A donor in a square quantum well in a strong magnetic field

A unit charge sits at the origin, and the electron is kept to −1 < z < 1 by hard walls, with no image forces. In effective atomic units the nonrelativistic electron has H = ½(p + A)² − 25 − 1/r, with A = 25(−y, x, 0), so B = 50, and the lowest Landau level is at 0. In the 3D continuum, enclose E, the second level with L_z = 0.

Bounds, including those on constants and percentages, are rounded outwards (lower ones down, upper ones up), as are the least and greatest depths. Gaps and percentages come from the printed numbers.

Binding is measured from the empty well's second level, ½π² ≈ 4.93480.

The Landau level n costs 50n. Let Vₙ(z) be the attraction's element between levels 0 and n. A unit charge at the origin has V₀ = 5·g, with ζ = 5·|z| and g = √π exp(ζ²) erfc ζ. That peaks at √(25π) ≤ 8.87, where (Vₙ/V₀)² = 1/4, 9/64 and 25/256 for n = 1, 2, 3, and falls as 1/|z| − 0.02/|z|³. On n ≥ 1, a computed matrix norm gives 1/r ≤ 1.61n√B, so the attraction and E use at most 1.61/√50 + 4.9349/50 ≤ 0.33 of those levels' cost. Completing the square on them puts E between the second levels of the 1D wells V₀ and
  W = V₀ + Y/0.67,  Y = Σ Vₙχₙ over all n ≥ 1.
Freezing z gives χₙ = Vₙ/(50n), and Schur's test allows the smoothed χₙ = (50n + ½p_z²)⁻¹Vₙ, taken on the whole line. The table's Y is summed from unrounded Vₙ.
z | axial attraction | V₀ | V₁ | V₂ | frozen Y | smoothed Y
0 | ∞ | 8.86 | 4.43 | 3.3 | 0.69 | 0.35
0.05 | 20.0 | 6.83 | 2.59 | 1.6 | 0.18 | 0.14
0.1 | 10.0 | 5.46 | 1.59 | 0.83 | 0.060 | 0.064
0.2 | 5.00 | 3.79 | 0.684 | 0.25 | 0.010 | 0.014
0.4 | 2.50 | 2.26 | 0.185 | 0.036 | 7.0e-4 | 0.0011
1 | 1.00 | 0.981 | 0.0179 | 9.2e-4 | 6.4e-6 | 7.4e-6

The nodes of u″ = −q²u, q² = 2(depth + ε), count the levels below ε. Take ε = 2.55 with the frozen W's greatest depth in each step, and ε = 2.98 with V₀'s least. Start from u(0) = 0, by symmetry, and carry q and u′/u unrounded.
z | greatest | q | final u′/u | least | q | final u′/u
0 to 0.12 | 9.9 | 4.99 | 7.31 | 5.02 | 4.00 | 7.68
0.12 to 0.18 | 5.1 | 3.91 | 4.41 | 4.03 | 3.74 | 4.65
0.18 to 0.23 | 4.07 | 3.64 | 3.06 | 3.45 | 3.59 | 3.24
0.23 to 0.29 | 3.47 | 3.47 | 1.96 | 2.92 | 3.44 | 2.10
0.29 to 0.34 | 2.94 | 3.31 | 1.28 | 2.58 | 3.33 | 1.40
0.34 to 0.4 | 2.6 | 3.21 | 0.606 | 2.25 | 3.23 | 0.700
0.4 to 0.46 | 2.27 | 3.10 | 0.0199 | 2 | 3.16 | 0.0915
0.46 to 0.53 | 2.02 | 3.02 | −0.629 | 1.77 | 3.08 | −0.580
0.53 to 0.62 | 1.78 | 2.94 | −1.51 | 1.53 | 3.00 | −1.49
0.62 to 0.72 | 1.55 | 2.86 | −2.79 | 1.34 | 2.94 | −2.81
0.72 to 1 | 1.35 | 2.79 | −816 | 0.981 | 2.81 | 1050 (after a node)
With 0 and 1 nodes in z > 0, 2.55 ≤ E ≤ 2.98.

With fine steps, and χ₁ to χ_N smoothed and used in the trial f(z)(|0⟩ + Σχₙ|n⟩):
N | lower | upper | gap/binding | seconds
0 | 2.7928 | 2.7977 | 0.23% | 0.2
1 | 2.7919 | 2.7972 | 0.25% | 0.1
Relative gaps use the electron's binding energy at the best upper bound, 2.1376. The adiabatic approximation, which keeps V₀ alone, has its level between 2.7975 and 2.7977. So the fine steps account for a gap of at most 0.0094%, and that approximation misses between 0.014% and 0.23% of the binding.

The adiabatic state has ⟨V₀⟩ ≈ 2.18 and √⟨z²⟩ ≈ 0.514 (uncertified), and rms distance from the axis √(2/50) ≈ 0.200.

Varying the lower wall's z at fixed width:
lower wall's z | lower | upper
0 | 3.5419 | 3.5448
−0.25 | 2.595 | 2.609
−0.5 | 2.288 | 2.301
−0.75 | 2.5668 | 2.5748
−1 | 2.7919 | 2.7972